How much do the electrons of Gd¹²⁺ repel?

Gd¹²⁺ (tellurium-like gadolinium) has 52 electrons and a fixed nucleus, with H = Σᵢ(−½∇ᵢ² − 64/rᵢ) + W (continuum, nonrelativistic, atomic units), where W sums 1/rᵢⱼ over 1326 pairs. Bound ⟨W⟩ and ⟨Σ1/rᵢ⟩ in an exact ground state, of energy E.

Bounds are rounded outwards (lower ones down, upper ones up). The gap and percentages come from the printed numbers.

The Hartree–Fock determinant [Kr] 4d¹⁰ 4f⁵ 5s ⁷H° gives E ≤ −10779. So for any number t, a lower bound L on H + tW gives, in the ground state, t⟨W⟩ ≥ L − E ≥ L + 10779. Smearing the 52 electrons to Gaussians of width s lowers their repulsion, and their difference from a screening charge (charges q shaped like exp(−r²/a²)) has a positive Coulomb energy. Dropping that square gives Onsager's inequality W ≥ Σᵢu(rᵢ) − D, with u(r) = maxₛ[Σq erf(r/√(a² + s²))/r − 1/(√(2π)s)] and D = ΣΣqq′/√(π(a² + a′²)). That leaves independent electrons, whose lowest levels we add up. At t = 0, (q, a) = (1.7, 0.023), (6.2, 0.068), (16.6, 0.18), (27.2, 0.52) gives D ≤ 3787.67 (the unrounded sum of self-energies near 50.1, 226, 611, 568 and cross terms near 166, 175, 100, 604, 363, 926). At a few radii, with one term for each Gaussian and the smeared electron's self-energy last, adding the terms as rounded:

r | best s | u(r) | screened charge 64 − ru
0.01 | 0.016 | 66 + 99 + 104 + 59 − 25 = 303 | 61.0
0.03 | 0.021 | 47 + 93 + 102 + 59 − 19 = 282 | 55.5
0.1 | 0.042 | 16.9 + 57.2 + 92.3 + 58.1 − 9.5 = 215.0 | 42.5
0.3 | 0.099 | 5.7 + 20.7 + 53.2 + 52.3 − 4.0 = 127.9 | 25.6
1 | 0.34 | 1.70 + 6.20 + 16.60 + 26.58 − 1.17 = 49.91 | 14.1
3 | 1.3 | 0.57 + 2.06 + 5.53 + 9.04 − 0.31 = 16.89 | 13.3

Lower bounds on the filled levels of −½∇² − 64/r + u are 1s² −1759.30, 2s² −290.68, 2p⁶ −278.36, 3s² −71.58, 3p⁶ −65.85, 3d¹⁰ −54.86, 4s² −21.01, 4p⁶ −18.69, 4d¹⁰ −14.43, 4f⁶ −9.01, so E ≥ −7209.50 − 3787.67 ≥ −10998. That gap, 219 or 2.0% of the upper bound's size, gets divided by t, so t can't be small, while a large t distorts the atom.

The ground state's kinetic energy is |E| (virial theorem), so rescaling it gives the sharper 2|E| − t⟨W⟩ ≤ 2√(|E||L|). As |E| − √(|E||L|) grows with |E| here, 10779 may stand for |E|. The table shows both versions.

t | L | ⟨W⟩, plain | ⟨W⟩, rescaled
−1 | −15360 | ≤ 4581 | ≤ 4177
−0.95 | −15104 | ≤ 4553 | ≤ 4170
−0.7 | −13879 | ≤ 4429 | ≤ 4150
−0.5 | −12972 | ≤ 4386 | ≤ 4184
−0.3 | −12130 | ≤ 4504 | ≤ 4371
−0.2 | −11734 | ≤ 4775 | ≤ 4674
−0.1 | −11357 | ≤ 5780 | ≤ 5705
0.1 | −10662 | ≥ 1170 | ≥ 1173
0.2 | −10351 | ≥ 2140 | ≥ 2161
0.3 | −10060 | ≥ 2396 | ≥ 2438
0.5 | −9550 | ≥ 2458 | ≥ 2532
0.7 | −9127 | ≥ 2360 | ≥ 2458
1 | −8634 | ≥ 2145 | ≥ 2263

At t = −0.7, with u and D multiplied by 0.3, (q, a) = (1.7, 0.022), (6.2, 0.064), (15.5, 0.15), (28.5, 0.33) gives 0.3D ≤ 1524.98 (the unrounded sum of self-energies near 15.7, 71.9, 192, 295 and cross terms near 52.7, 58.8, 49.6, 199, 178, 413) and, per electron, the lower bounds 1s² −1944.58, 2s² −431.98, 2p⁶ −427.48, 3s² −170.84, 3p⁶ −168.39, 3d¹⁰ −163.81, 4s² −88.83, 4p⁶ −87.52, 4d¹⁰ −85.12, 4f⁶ −81.98, so H + tW ≥ −12353.98 − 1524.98 ≥ −13879. Hence ⟨W⟩ ≤ 2(10779 − √(10779 × 13879))/(−0.7) ≤ 4150.

At t = 0.5, with u and D multiplied by 1.5, (q, a) = (2.2, 0.026), (7.3, 0.081), (18.8, 0.24), (15.6, 0.92) gives 1.5D ≤ 3865.13 (the unrounded sum of self-energies near 111, 394, 881, 158 and cross terms near 320, 290, 63.1, 917, 209, 522) and, per electron, the lower bounds 1s² −1677.81, 2s² −237.09, 2p⁶ −220.44, 3s² −41.11, 3p⁶ −34.35, 3d¹⁰ −21.54, 4s² −5.06, 4p⁶ −2.98, 16 at the edge of the continuum −0.01, so H + tW ≥ −5684.32 − 3865.13 ≥ −9550. Hence ⟨W⟩ ≥ 2(10779 − √(10779 × 9550))/0.5 ≥ 2532.

So 2532 ≤ ⟨W⟩ ≤ 4150, around the determinant's 3606. The width is 45% of that value and 7.4 times the energy gap, and rescaling removed 16% of the plain interval. The virial theorem also gives 64⟨Σ1/rᵢ⟩ = ⟨W⟩ + 2|E|, so ⟨Σ1/rᵢ⟩ is between (2532 + 21558)/64 ≥ 376 and (4150 + 21996)/64 ≤ 409. The determinant has 2 × 63.5 + 2 × 14.8 + 6 × 14.8 + 2 × 5.6 + 6 × 5.5 + 10 × 5.4 + 2 × 2.4 + 6 × 2.3 + 10 × 2.1 + 5 × 1.8 + 1 × 1.1 ≈ 393, subshell by subshell. The ratio of repulsion to nuclear attraction, ⟨W⟩/(⟨W⟩ + 2|E|), lies between 0.103 and 0.162.